Weighted clusters for the spin-1/2 J–Q model on the J₁–J₂ kagome lattice, J = (1, 0.6), Q = 5

Spins 1/2 sit on the infinite J₁–J₂ kagome lattice. Its 2D cell has three sites (A1 to A3), and A2(1,−1) is A2 shifted by (1,−1) cells. Each cell's twelve bonds form two symmetry classes:
class 1, J₁ = 1: A1–A2, A1–A2(1,−1), A1–A3, A1–A3(0,−1), A2–A3, A2–A3(−1,0) (first neighbours, making a connected net)
class 2, J₂ = 0.6: A1–A2(1,0), A1–A2(0,−1), A1–A3(−1,0), A1–A3(1,−1), A2–A3(0,−1), A2–A3(−1,1) (second neighbours, making separate nets)
H = Σ J Sᵢ·Sⱼ − Q Σ R counts each bond once, with Q = 5 and ħ = 1. Each cell has a term R on the rings A1–A2(0,−1)–A3(−1,0)–A2, A1–A2(1,−1)–A1(1,0)–A3, A1–A2(1,−1)–A3(1,−1)–A2(1,0), A1–A2(1,0)–A1(1,0)–A3(1,−1), A1–A3(−1,0)–A2(0,−1)–A3(0,−1) and A1–A3–A2(1,0)–A3(1,−1). On a ring 1–2–3–4, R = Π₁₂Π₃₄ + Π₁₄Π₂₃, with the singlet projector Πᵢⱼ = 1/4 − Sᵢ·Sⱼ. Bound the ground-state energy per site, e.

Bounds are rounded outwards (lower ones down, upper ones up), and a tiny safety margin can shift even round values. Unless stated otherwise, gaps and percentages come from the printed numbers.

Let c₁, c₂ be the means of ⟨S·S⟩ over each class and r that of ⟨R⟩ over the rings. Then e = 2c₁ + 1.2 c₂ − 10r. One bond has S·S = −3/4, 1/4 at total spin 0, 1, with levels −0.75, 0.25 in class 1; −0.45, 0.15 in class 2. R lies between 0 and 3/2. Term by term, e ≥ −2 × 0.75 − 2 × 0.45 − 2 × 7.5 = −17.4000.

Any state bounds e from above. These repeat a unit along the given cell vectors, perhaps with commuting or disjoint gates on top, so that interval arithmetic can evaluate them on the infinite lattice.
optimized unit | repeated by | e ≤
three unentangled spins | (1,0) (0,1) | −3.2125 + 10⁻⁶
one 15-site cluster | (2,−3) (1,1) | −4.2678
one 15-site cluster joined by five 3-site gates | (2,−3) (1,1) | −4.3970

For Anderson's cluster bound, spread one cell's total couplings, 6 for c₁, 3.6 for c₂ and −30 for r, over the matching terms in a cluster, to make an operator W. Averaged over its symmetry copies, ⟨W⟩ = 3e in the ground state, so e ≥ λ/3 for its lowest eigenvalue λ. The weights can be tuned, and other terms added with weights that cancel over equivalent places, since neither changes that average. These are six of 50 clusters tried with tuned weights, each the best trade-off of bound and simplicity in its size range, except II, picked as a weaker contrast:
I, a square with two of its 16 neighbours: A1, A2, A1(−1,0), A2(0,−1), A3(−1,0), A1(−1,1)
II, a class-2 triangle with three of its 15 neighbours: A1, A2(1,0), A3(1,−1), A3, A1(1,0), A2(1,−1)
III, a triangle with five of its 13 neighbours: A1, A3, A2(1,0), A3(1,−1), A1(1,0), A2(1,−1), A2, A1(0,1)
IV, A1 with its eight neighbours and two further sites: A1, A2, A3, A3(0,−1), A2(1,−1), A1(1,0), A1(−1,0), A2(1,0), A2(0,−1), A3(−1,0), A3(1,−1)
V, a class-1 triangle with ten of its twelve neighbours: A1, A2, A3, A1(0,1), A3(0,−1), A2(1,0), A2(1,−1), A3(−1,0), A1(−1,1), A2(0,1), A2(0,−1), A1(−1,0), A3(−1,1)
VI, A1 with its eight neighbours and six further sites: A1, A2, A3, A3(0,−1), A2(1,−1), A1(1,0), A1(−1,0), A2(1,0), A2(0,−1), A3(−1,0), A3(1,−1), A1(0,1), A1(0,−1), A1(1,−1), A1(−1,1)

The table has certified lower bounds on e, with the number of free weights in brackets. The gap is from a row's best bound to the best trial state's energy, relative to 3.1470, that state's depth below the infinite-temperature energy −1.25.
cluster | sites | bonds by class | equal weights | tuned weights | added pair terms | added four-site terms | gap | seconds
I | 6 | 6+4 | −10.4542 | −7.4272 (9) | −7.4146 (11) | −7.1616 (24) | 88% | 0.1
II | 6 | 6+6 | −8.3001 | none free | none free | none free | 124% | <0.1
III | 8 | 10+7 | −8.1905 | −6.5817 (11) | −6.5705 (14) | −6.2229 (64) | 58% | 0.3
IV | 11 | 14+12 | −7.1215 | −5.6958 (9) | −5.6508 (12) | −5.4459 (59) | 33% | 2
V | 13 | 18+14 | −7.0660 | −5.6831 (20) | −5.6101 (38) | not run | 39% | 5
VI | 15 | 22+16 | −6.9990 | −5.6353 (12) | −5.5732 (24) | not run | 37% | 17
On IV, tuned weights close 52% of the gap from −7.1215, added pair terms 1.7% and added four-site terms 7.5%.

Number the sites of VI from 1 to 15. Each row's terms share its weight evenly.
for | terms | equal weight | mean in a ground state of that W | tuned weight
c₁ | 1–2, 1–3, 1–4, 1–5 | 12/11 | −0.154 | 12.07
c₁ | 2–3, 4–5 | 6/11 | 0.012 | 6.2
c₁ | 2–10, 3–8, 4–9, 5–11 | 12/11 | −0.240 | −3.9
c₁ | 2–15, 3–12, 4–13, 5–14 | 12/11 | −0.065 | 4.6
c₁ | 6–8, 6–11, 7–9, 7–10 | 12/11 | −0.305 | −14.15
c₁ | 8–12, 9–13, 10–15, 11–14 | 12/11 | −0.129 | 1.18
c₂ | 1–8, 1–9, 1–10, 1–11 | 0.9 | −0.181 | 4.61
c₂ | 2–4, 3–5 | 0.45 | −0.359 | 2.44
c₂ | 2–7, 3–6, 4–7, 5–6 | 0.9 | −0.193 | −3.91
c₂ | 2–12, 3–15, 4–14, 5–13 | 0.9 | −0.070 | 3.66
c₂ | 8–11, 9–10 | 0.45 | −0.140 | −3.2
r | 1–5–6–3, 7–2–1–4 | −5 | 0.509 | −6.27
r | 1–3–8–11, 1–5–11–8, 1–9–10–2, 1–10–9–4 | −10 | 0.542 | −9.97
r | 1–8–6–11, 7–9–1–10 | −5 | 0.641 | −10.35
r | 6–3–5–11, 6–5–3–8, 7–9–4–2, 7–10–2–4 | −10 | 0.824 | −3.41
Equal weights let r be 0.509 on 1–5–6–3 but 0.824 on the equivalent 6–3–5–11. Tuning gives these two terms the weights −3.1 and −0.85, and both means become 0.509 in a mixture of the tuned W's lowest states. For total Sᶻ = 1/2, 3/2, 5/2, 7/2, 9/2, W's lowest levels are −16.9059, −16.9059, −16.6190, −16.1358, −14.3064, and no other sector goes below the least of them. With these rounded weights, interval Cholesky factorization proves W ≥ −16.9059, so e ≥ −5.6353.

That optimum still tells apart operators that the lattice makes equivalent. Added terms equalize the sets (a), (b) and (c) in turn, each the best of up to four tried, using nine of the twelve further free weights.
set | added terms | mean just before its turn | weight
(a) | S·S on 1–6, 1–7 | 0.143 | −2.44
(a) | S·S on 2–9, 3–11, 4–10, 5–8 | 0.198 | 2.24
(a) | S·S on 12–15, 13–14 | 0.247 | 0.2
(b) | S·S on 2–6, 3–7, 4–6, 5–7 | −0.049 | −0.21
(b) | S·S on 2–11, 3–9, 4–8, 5–10 | −0.032 | 1.35
(b) | S·S on 2–13, 3–14, 4–15, 5–12 | −0.046 | −0.19
(b) | S·S on 8–14, 9–15, 10–13, 11–12 | −0.036 | 0.02
(b) | S·S on 8–15, 9–14, 10–12, 11–13 | −0.074 | −0.97
(c) | S·S on 1–12, 1–13, 1–14, 1–15 | 0.112 | −1.4
(c) | S·S on 2–5, 3–4 | 0.142 | 1.63
(c) | S·S on 2–8, 3–10, 4–11, 5–9 | 0.114 | 0.29
(c) | S·S on 6–12, 6–14, 7–13, 7–15 | 0.078 | −0.52
The 15 earlier weights are now 14.83, 5.24, −3.87, 3.56, −14.59, 0.83, 8.11, 2.48, −6.88, 2.79, −2.9, −7.07, −9.4, −10.12, −3.41. With this rounding, W ≥ −16.7405, so e ≥ −5.5802, a gain of 0.0551. With unrounded weights, the three steps bring 66%, 13% and 21% of the gain. The table's −5.5732 comes from a separate certificate, with all 24 free weights tuned to seven decimals.

The best lower bound is the table's entry for IV with added four-site terms, whose certificate isn't printed. So −5.4459 ≤ e ≤ −4.3970, which is 1.1845 to 2.2334 below the unentangled state's −3.2125. Diagonalizing 18 sites with periods (2,−2) (1,2) gives an uncertified −5.1440.
uncertified mean | optimum of cluster IV | best trial state | difference × coefficient in e
c₁ | −0.1759 | −0.1598 | 0.0322
c₂ | −0.1666 | −0.1377 | 0.0347
r | 0.4894 | 0.3912 | 0.9820
The last column adds up to 1.0489, which is cluster IV's gap.

Retuning cluster V, without added terms, at other values of Q gives these bounds, beside its uncertified means:
Q | e ≥ | c₁ | c₂ | r
2 | −2.6166 | −0.18 | −0.18 | 0.51
3 | −3.6374 | −0.18 | −0.18 | 0.51
4 | −4.6599 | −0.18 | −0.18 | 0.51
6 | −6.7068 | −0.18 | −0.17 | 0.51
7 | −7.7308 | −0.18 | −0.17 | 0.51
9 | −9.7793 | −0.18 | −0.17 | 0.51
Used as a trial state at another Q, the original ground state has energy e + (−2r)(Q − 5), which can't be below that row's bound. Since e ≤ −4.3970, Q = 9 gives r ≤ (−9.7793 + 4.3970)/(−8) ≤ 0.673 and Q = 2 gives r ≥ (−2.6166 + 4.3970)/6 ≥ 0.296.